Barta bounds for the 3dσ level of NH⁷⁺ at R = 0.6

An electron in ℝ³ has H = −½Δ − 7/r_A − 1/r_B in atomic units, with A and B fixed 0.6 apart. With ξ = (r_A+r_B)/0.6 and η = (r_B−r_A)/0.6, 3dσ is f(ξ)g(η), where f has no node and g has 2 nodes. We enclose its energy E without any integral.

Bounds are rounded outwards (lower ones down, upper ones up). Gaps come from the printed bounds.

For E = −(50/9)p², 2r_Ar_B(H−E) acts on fg as the sum of
X = −(ξ²−1)∂² − 2ξ∂ + p²(ξ²−1) − 4.8ξ and Y = −(1−η²)∂² + 2η∂ + p²(1−η²) − 3.6η.
X's lowest eigenvalue α and Y's third β grow with p and cancel at 3dσ, so α + β ≥ 0 at some p proves E ≥ −(50/9)p². Barta's inequality, applied between the nodes, keeps them within the ranges of Xf/f and Yg/g for trial functions with the right numbers of nodes. These ratios have poles unless Xf and Yg vanish at the nodes.

From below, take p = 0.83, t = (ξ−1)/(ξ+1) in [0,1), and f = (ξ+1)^(1.9) e^(−0.83ξ)h(t). Then Xf/f has the term (1.66×2.9 − 4.8)ξ ≥ 0.014, and the rest is −5.054 − 3.61t − [t(1−t)²h″ + (1 − 1.52t − 2.8t²)h′]/h. Put h = exp(∫v dt) with v = 0.86. That makes the rest
−5.914 − 3.042t + 3.887t² − 0.740t³,
whose turning and end values are −5.914 at t = 0, −6.563 at 0.45 and −5.809 at 1. Adding the ξ term's 0.014, α ≥ −6.55.
Put g = (η+0.33)(η−0.73)exp(∫v dη) with v = ℓ + (η+0.33)(η−0.73)(−0.01), where ℓ ≈ 0.588 + 0.044η has the least degree that makes Yg vanish at −0.33 and 0.73. Then Yg/g = 0.689 − 3.6η − 0.689η² − (1−η²)(0.396 + 0.036η − 0.01η² − 0.001η³ + 0.0001η⁴) + 2η(0.590 + 0.048η − 0.01η²) − (−6.343 − 2.425η − 0.183η² + 0.04η³), the last bracket coming from differentiating the factor (η+0.33)(η−0.73). That is
6.636 − 0.031η − 0.005η² − 0.023η³ − 0.01η⁴ − 0.001η⁵ + 0.0001η⁶,
which runs from 6.677 at η = −1 to 6.566 at 1. So β ≥ 6.56, α + β ≥ 0.01, and E ≥ −(50/9)(0.83)² ≥ −3.83. Here and below, coefficients are shown rounded, but each step and value uses the exact ones.

From above, take p = 0.73, and f = (ξ+1)^(2.28) e^(−0.73ξ)h(t). Then Xf/f has the term (1.46×3.28 − 4.8)ξ ≤ −0.0112, and the rest is −5.609 − 5.198t − [t(1−t)²h″ + (1 − 0.36t − 3.56t²)h′]/h. Put h = exp(∫v dt) with v = 1.3. That makes the rest
−6.909 − 6.420t + 8.008t² − 1.69t³,
whose turning and end values are −6.909 at t = 0, −8.333 at 0.47 and −7.011 at 1. Adding the ξ term's −0.0112, α ≤ −6.92.
Put g = (η+0.32)(η−0.73)exp(∫v dη) with v ≈ 0.600 + 0.014η, which makes Yg vanish at −0.32 and 0.73. Then Yg/g = 0.533 − 3.6η − 0.533η² − (1−η²)(0.374 + 0.017η + 0.0002η²) + 2η(0.600 + 0.014η) − (−6.454 − 2.413η − 0.056η²)
= 6.613 − 0.003η − 0.076η² + 0.017η³ + 0.0002η⁴,
whose turning and end values are 6.524 at η = −1, 6.613 at −0.02 and 6.551 at 1. So β ≤ 6.62, α + β ≤ −0.3, and E ≤ −(50/9)(0.73)² ≤ −2.96.

At p = 0.83, α's floor −6.55 becomes −8.65 without the coefficient 0.86. At p = 0.83, β's floor 6.56 becomes 6.03 with the node −0.33 at −0.38, 6.02 with the node −0.33 at −0.28, 4.47 with the node 0.73 at 0.68, 5.00 with the node 0.73 at 0.78 and 6.57 without the coefficient −0.01. A floor can rise here because the certificate's numbers were rounded. Without (ξ+1)^(1.9), Xf/f would fall like −3.14ξ and give no bound.

Tuning p, the nodes and the polynomials in the two exponents, of the listed degrees in t and η, gives these bounds on E. It starts from a fit to the finite-difference results below. The slack is how far the floors lie under α and β at the true p.
degrees | lower | upper | gap/(−E) | slack under α, β | time
0, 2 | −5.06 | −2.07 | 81% | 2, 0.01 | 60 ms
0, 3 | −5.04 | −2.07 | 80% | 2, 0.0007 | 70 ms
1, 4 | −3.76 | −3.20 | 15% | 0.1, 1×10⁻⁵ | 90 ms
1, 5 | −3.76 | −3.20 | 15% | 0.1, 2×10⁻⁶ | 0.1 s
2, 6 | −3.723 | −3.672 | 1.4% | 0.04, <10⁻⁶ | 90 ms
3, 8 | −3.704 | −3.691 | 0.35% | 0.004, <10⁻⁶ | 0.1 s
4, 10 | −3.7018 | −3.6998 | 0.054% | 0.002, <10⁻⁶ | 0.1 s

Finite differences, uncertified, give E ≈ −3.70071 and α = −β ≈ −6.629, with g vanishing at η ≈ −0.325 and 0.731.